Building a superpotential for a sum of two powers in four dimensions, one function at a time

In the continuum in four dimensions, H = −∇² + V(r) (ħ = 1, mass ½), with V(r) = r − 1/r. Bound the lowest level E with ℓ = 0 and with ℓ = 2 by factorizing H. Errors are relative to the kinetic energy.

Bounds are rounded outwards (lower ones down, upper ones up). Errors come from the printed numbers, unless stated otherwise; those marked "under" are worst cases, rounded up.

For ℓ = 0 and any φ(r), let A = d/dr − 3/(2r) + φ. On reduced radial functions H = A†A + L, where L = V + φ′ + 3φ/r − φ², so E ≥ inf L (Barta), as A†A ≥ 0. If the solution of Au = 0 has a finite norm and energy, it gives the upper bound ⟨L⟩. Maximizing inf L is a convex problem. Of 32 candidate terms, each step adds the one that does best and can be rounded and proved in interval arithmetic, with near ties going to the shorter formula. A few of the others, picked by rank, are compared with it, using unrounded and uncertified optima. The tables give each step's bounds, L at a few radii, and the time to round and prove the lower bound. Errors are measured from the middle of the node count's interval.

1. Alone, √(0.5 + r) leaves an error of 9.3%. Using a constant instead would make it 3.3 times as large, and using 1/(5 + r) instead would make it 4.7 times as large. With φ = 0.74√(0.5 + r), L = −1/r − 0.2738 + 0.4524r + 2.22√(0.5 + r)/r + 0.37/√(0.5 + r) ≥ 2.09, tightest at r ≈ 1.6. Here u = r^(3/2) exp(−37(0.5 + r)^(3/2)/75).
2. Adding r/√(25 + r²) removes 97% of the error. That gain would be 88% as large with r/(25 + r²), 78% with a constant and under 1% with 1/r. With φ = 0.495√(0.5 + r) + 1.099r/√(25 + r²), L = −1/r − 0.1225125 + 0.754975r + 1.485√(0.5 + r)/r + 0.2475/√(0.5 + r) − 1.08801r√(0.5 + r)/√(25 + r²) + 4.396/√(25 + r²) − 1.207801r²/(25 + r²) − 1.099r²/(25 + r²)^(3/2) ≥ 2.1993, tightest at r ≈ 1.0 and 2.4. Here u = r^(3/2) exp(−0.33(0.5 + r)^(3/2) − 1.099√(25 + r²)).
3. Adding e^(−0.2r) removes 39% of the error. That gain would be 97% as large with a constant, 78% with r/√(1 + r²) and under 1% with 1/r. With φ = 0.6√(0.5 + r) + 0.813r/√(25 + r²) − 0.0907e^(−0.2r), φ′ = 0.3/√(0.5 + r) + 20.325/(25 + r²)^(3/2) + 0.01814e^(−0.2r) and L ≥ 2.2007, tightest at r ≈ 1.0 and 2.2.
4. Adding 1/(0.5 + r) removes 92% of the error. That gain would be 92% as large with √r. With φ = 0.954√(0.5 + r) − 0.108r/√(25 + r²) − 0.4498e^(−0.2r) + 0.06117/(0.5 + r), φ′ = 0.477/√(0.5 + r) − 2.7/(25 + r²)^(3/2) + 0.08996e^(−0.2r) − 0.24468/(1 + 2r)² and L ≥ 2.2027, tightest at r ≈ 0.72 and 2.0.
5. Adding r/(0.25 + r²) removes 90% of the error. That gain would be 93% as large with r/√(1 + r²). With φ = 0.949√(0.5 + r) − 0.09438r/√(25 + r²) − 0.44505e^(−0.2r) + 0.05588/(0.5 + r) + 0.003548r/(0.25 + r²), φ′ = 0.4745/√(0.5 + r) − 2.3595/(25 + r²)^(3/2) + 0.08901e^(−0.2r) − 0.22352/(1 + 2r)² − 0.014192(1 + 2r)(2r − 1)/(1 + 4r²)² and L ≥ 2.202866, tightest at r ≈ 0.85, 1.7 and 2.9.

A validated node count gives 2.20288435 < E < 2.20288436, with a kinetic energy near 1.21.
step | lower | error | upper | error | L(0.4) | L(1) | L(1.6) | L(2.4) | L(4) | time
1 | 2.09 | 9.3% | 2.2086 | 0.47% | 3.06 | 2.20 | 2.09 | 2.19 | 2.64 | 10 ms
2 | 2.1993 | 0.30% | 2.202909 | 0.0020% | 2.2474 | 2.1993 | 2.2014 | 2.1994 | 2.2580 | 50 ms
3 | 2.2007 | 0.18% | 2.202904 | 0.0016% | 2.2185 | 2.2008 | 2.2016 | 2.2010 | 2.2546 | 50 ms
4 | 2.2027 | 0.015% | 2.20288449 | 0.000011% | 2.20619 | 2.20282 | 2.20273 | 2.20272 | 2.20283 | 0.1 s
5 | 2.202866 | 0.0015% | 2.202884358 | under 7×10⁻⁷% | 2.202989 | 2.202872 | 2.202867 | 2.202875 | 2.203310 | 0.2 s

Refitting without one term multiplies the final unrounded error by 310 (√(0.5 + r)), 12 (r/√(25 + r²)), 140 (e^(−0.2r)), 100 (1/(0.5 + r)) and 11 (r/(0.25 + r²)). At step 5 the dual optimum (uncertified), the lowest-energy distribution that these terms can't rule out, puts probabilities 0.011, 0.215, 0.598 and 0.176 at r ≈ 0.298, 0.818, 1.68 and 2.98. Its ⟨r⟩ ≈ 1.71 and ⟨V⟩ ≈ 0.994 compare with the true 1.71 and 0.991.

For ℓ = 2, L = V + φ′ + 7φ/r − φ².

1. Alone, √(1 + r) leaves an error of 7.9%. Using a constant instead would make it 2.3 times as large, and using 1/(10 + r) instead would make it 3.0 times as large. With φ = 0.65√(1 + r), L = −1/r − 0.4225 + 0.5775r + 4.55√(1 + r)/r + 0.325/√(1 + r) ≥ 4.17, tightest at r ≈ 2.9. Here u = r^(7/2) exp(−13(1 + r)^(3/2)/30).
2. Adding 1/(10 + r) removes 99% of the error. That gain would be 97% as large with e^(−0.2r). With φ = 0.9585√(1 + r) − 8.156/(10 + r), L = −1/r − 0.91872225 + 0.08127775r + 6.7095√(1 + r)/r + 0.47925/√(1 + r) + 15.635052√(1 + r)/(10 + r) − 57.092/(r(10 + r)) − 58.364336/(10 + r)² ≥ 4.3005, tightest at r ≈ 3.0. Here u = r^(7/2) (10 + r)^(8.156) exp(−0.639(1 + r)^(3/2)).
3. Adding r/(1 + r²) removes 98% of the error. That gain would be 93% as large with r e^(−r). With φ = 0.95796√(1 + r) − 8.0604/(10 + r) − 0.02372r/(1 + r²), φ′ = 0.47898/√(1 + r) + 8.0604/(10 + r)² + 0.02372(1 + r)(r − 1)/(1 + r²)² and L ≥ 4.301947, tightest at r ≈ 2.6 and 3.9.

A validated node count gives 4.30197162 < E < 4.30197164, with a kinetic energy near 1.68.
step | lower | error | upper | error | L(1) | L(2.1) | L(2.9) | L(3.8) | L(5) | time
1 | 4.17 | 7.9% | 4.316 | 0.84% | 5.82 | 4.31 | 4.17 | 4.28 | 4.63 | 10 ms
2 | 4.3005 | 0.088% | 4.3019740 | 0.00014% | 4.3277 | 4.3029 | 4.3006 | 4.3011 | 4.3029 | 50 ms
3 | 4.301947 | 0.0015% | 4.301971638 | under 2×10⁻⁶% | 4.30399 | 4.301950 | 4.301949 | 4.301948 | 4.302086 | 70 ms

At step 3 the dual optimum (uncertified), the lowest-energy distribution that these terms can't rule out, puts probabilities 0.16, 0.43 and 0.41 at r ≈ 1.78, 2.55 and 3.92. Its ⟨r⟩ ≈ 2.99 and ⟨V⟩ ≈ 2.63 compare with the true 2.99 and 2.63.

These factorizations alone put the excitation energy between 2.099062 and 2.099106.